Random isotopes in a harmonic Shastry–Sutherland lattice: the zero-point energy

Atoms of mass 1 on the infinite Shastry–Sutherland lattice (a square lattice with orthogonal diagonals in every second square) have one displacement x each. A site has 4 square bonds and 1 diagonal bond. A bond costs ½K(x_i − x_j)², with K = 4 (square) and 1 (diagonal), and each site has a tether 2x². Independently, with probability 1/4, each atom has its mass multiplied by 9.
Bound the quantum ground-state energy per atom, e, with ħ = 1.

Bounds and ranges, including those in percent, are rounded outwards (lower ends down, upper ends up). Gaps and other percentages come from the printed bounds.

Let ξ = 1 or 1/9 be the factor on an atom's inverse mass, so that ξ_k = ⟨ξᵏ⟩ = 7/9, 61/81, 547/729, 4921/6561. With D the force-constant matrix in mass-weighted coordinates, e = ½ tr √D per atom. This is 2.24103 to 2.24104 if every ξ = 1, and 0.74701 to 0.74702 if every ξ = 1/9. It is jointly concave in the ξ's and, as a trace norm, jointly convex in their square roots. By Jensen's inequality, the uniform crystal with ξ = 7/9 gives e ≤ 1.977, and that with ξ = 25/36 = ⟨√ξ⟩² gives e ≥ 1.867. The latter is also the energy of two pure domains, up to rounding.

At most μ₀ = 1 mode per atom can have ω > 0. The moments μ_k = tr Dᵏ per atom are sums over closed walks on the atoms. Staying has the weight 21/m, and stepping along a bond −K/m. Using one atom j times brings a factor ξ_j:
μ₁ = 21ξ₁ = 49/3
μ₂ = 441ξ₂ + 65ξ₁² = 30086/81
μ₃ = 9261ξ₃ + 4095ξ₁ξ₂ − 96ξ₁³ = 2260468/243
μ₄ = 194481ξ₄ + 114660ξ₁ξ₃ + 58355ξ₂² − 1664ξ₁²ξ₂ + 2048ξ₁⁴ ≈ 245870.5

Now 2e sums ω over the modes, and μ_k sums ω²ᵏ. By Hölder's inequality, e ≤ ½√(μ₀μ₁) ≤ 2.0208 and e ≥ ½√(μ₁³/μ₂) ≥ 1.7125. Polynomials that are nonnegative for ω ≥ 0 and have no odd power beyond ω, summed over the modes, do better:
(ω − 2)²(ω − 5)²(ω² + 14ω + 59) = ω⁶ − 68ω⁴ + 2211ω² − 6860ω + 5900 ≥ 0, so 13720e ≤ 5900μ₀ + 2211μ₁ − 68μ₂ + μ₃, or e ≤ 1.8993.
ω(ω − 4)²(ω − 5)²(101ω³ + 1818ω² + 11821ω + 29160) = 101ω⁸ − 8682ω⁶ + 291381ω⁴ − 5769200ω² + 11664000ω ≥ 0, so 23328000e ≥ 5769200μ₁ − 291381μ₂ + 8682μ₃ − 101μ₄, or e ≥ 1.7974.

Such polynomials with n double roots need the moments up to μ_2n, and the best roots are Gauss nodes. The moments are exact, from an expansion in the fluctuations of ξ with the listed number of terms.
n | μ_2n/μ_(2n−1) | terms | e ≥ | e ≤ | gap/upper bound | seconds from n − 1 to n
2 | 26.4 | 472 | 1.802 | 1.898 | 5.1% | 0.004
3 | 28.3 | 3122 | 1.839 | 1.877 | 2.0% | 0.009
4 | 29.6 | 18757 | 1.8598 | 1.8723 | 0.67% | 0.04
5 | 30.5 | 108037 | 1.8673 | 1.8716 | 0.23% | 0.3
6 | 31.1 | 601898 | 1.86929 | 1.87132 | 0.11% | 2
7 | 31.6 | 3298929 | 1.87001 | 1.87119 | 0.063% | 10
In all, 1.87001 ≤ e ≤ 1.87119.

The random mixture lies 0.13% to 0.20% above two pure domains, so zero-point motion strictly favours demixing. At other probabilities, with n = 6 or the domains for the lower bound:
probability | μ₁ | μ₂ | e ≥ | e ≤ | excess over domains
0.1 | 287/15 | 451.40 | 2.09226 | 2.09345 | 0.02% to 0.09%
0.5 | 35/3 | 19706/81 | 1.4949 | 1.4990 | 0.05% to 0.34%
0.75 | 7 | 1094/9 | 1.12124 | 1.12419 | 0.06% to 0.33%
0.9 | 4.2 | 51.6 | 0.89641 (domains) | 0.89837 | at most 0.22%